Two strictly correlated electrons in a dome-shaped cloud with a dome-shaped core

In continuous three-dimensional space, two electrons have a density ρ that is the sum of a part ∝ (1 − r²/4) for r < 2, holding 1, and a part ∝ (1 − r²/100)³ for r < 10, holding 1. Pairs at distance d repel with w = exp(−d/5)/d. V is the least mean repulsion of any plan, a joint distribution of the two positions with density ρ.

Bounds on the repulsion are rounded outwards (lower ones down, upper ones up). Gaps come from the printed numbers.

The distance is at most r₁ + r₂, with equality on opposite sides of the centre. Its mean is therefore at most ∫rρ = 1·1.25 + 1·(315/64) = 395/64, and as w is falling and convex, V ≥ w(∫rρ) ≥ 0.0471. Convexity also makes it best to match small radii with large ones, since swapping partners brings two distances closer together whenever one pair has both larger radii. With N(r) the mean number within r, the optimal plan has N(r₁) = t and N(r₂) = 2 − t, for t uniform in (0, 1). The two radii meet at r = 1.85.

To bound its energy, cut t into K equal slices. Since w is convex, a pair's mean repulsion in a slice is at least w at its mean distance (Jensen), and at most the chord of w there, drawn across all distances that the positions' ranges allow (w at the least, if they are unbounded). For K = 5, with the chords from unrounded radii:
t | inner radius | outer radius | mean distance | repulsion ≥ | ≤
0 to 0.2 | 0 to 0.892 | 6.50 to 10.0 | 0.659 + 7.36 | 0.0250 | 0.0311
0.2 to 0.4 | 0.892 to 1.16 | 5.42 to 6.50 | 1.03 + 5.94 | 0.0355 | 0.0367
0.4 to 0.6 | 1.16 to 1.38 | 4.45 to 5.42 | 1.27 + 4.94 | 0.0465 | 0.0479
0.6 to 0.8 | 1.38 to 1.58 | 3.35 to 4.45 | 1.48 + 3.92 | 0.0628 | 0.0654
0.8 to 1 | 1.58 to 1.85 | 1.85 to 3.35 | 1.704 + 2.550 | 0.1003 | 0.1101

Averaging over the slices, with the last upper bound standing for V in gap/V:
K | V ≥ | V ≤ | gap/V | time
1 | 0.0471 | 0.2159 | 308% | <0.01 s
2 | 0.0518 | 0.0759 | 44% | <0.01 s
5 | 0.05402 | 0.05824 | 7.7% | <0.01 s
20 | 0.05467 | 0.05498 | 0.57% | 0.02 s
100 | 0.0547140 | 0.0547293 | 0.028% | 0.1 s
500 | 0.05471577 | 0.05471664 | 0.0016% | 0.4 s

The dual certificate is the Kantorovich potential u, with u′(r) = w′(r + f), where f is the partner's radius, and u(∞) = 0. Then u(r₁) + u(r₂) − w(d) is greatest on the plan, where it equals 0.1901, so V = ∫ρu − 0.1901. Uncertified values:
r | N(r) | f | w(r + f) | u(r) | u(f)
0.32 | 0.010 | 8.59 | 0.0189 | 0.1885 | 0.0205
0.55 | 0.051 | 7.76 | 0.0228 | 0.1870 | 0.0259
0.8 | 0.148 | 6.85 | 0.0283 | 0.1849 | 0.0335
1 | 0.272 | 6.08 | 0.0343 | 0.1828 | 0.0416
1.2 | 0.434 | 5.255 | 0.0426 | 0.1802 | 0.0526
1.4 | 0.623 | 4.34 | 0.0553 | 0.1766 | 0.0688
1.5 | 0.720 | 3.824 | 0.0648 | 0.1744 | 0.0805
1.7 | 0.900 | 2.58 | 0.0993 | 0.1679 | 0.1216
2 | 1.049 | 1.7675 | 0.1249 | 0.1506 | 0.1645
3.9 | 1.294 | 1.486 | 0.0632 | 0.0786 | 0.1747
5.4 | 1.595 | 1.166 | 0.0410 | 0.0504 | 0.1807
6.8 | 1.845 | 0.813 | 0.0287 | 0.0340 | 0.1848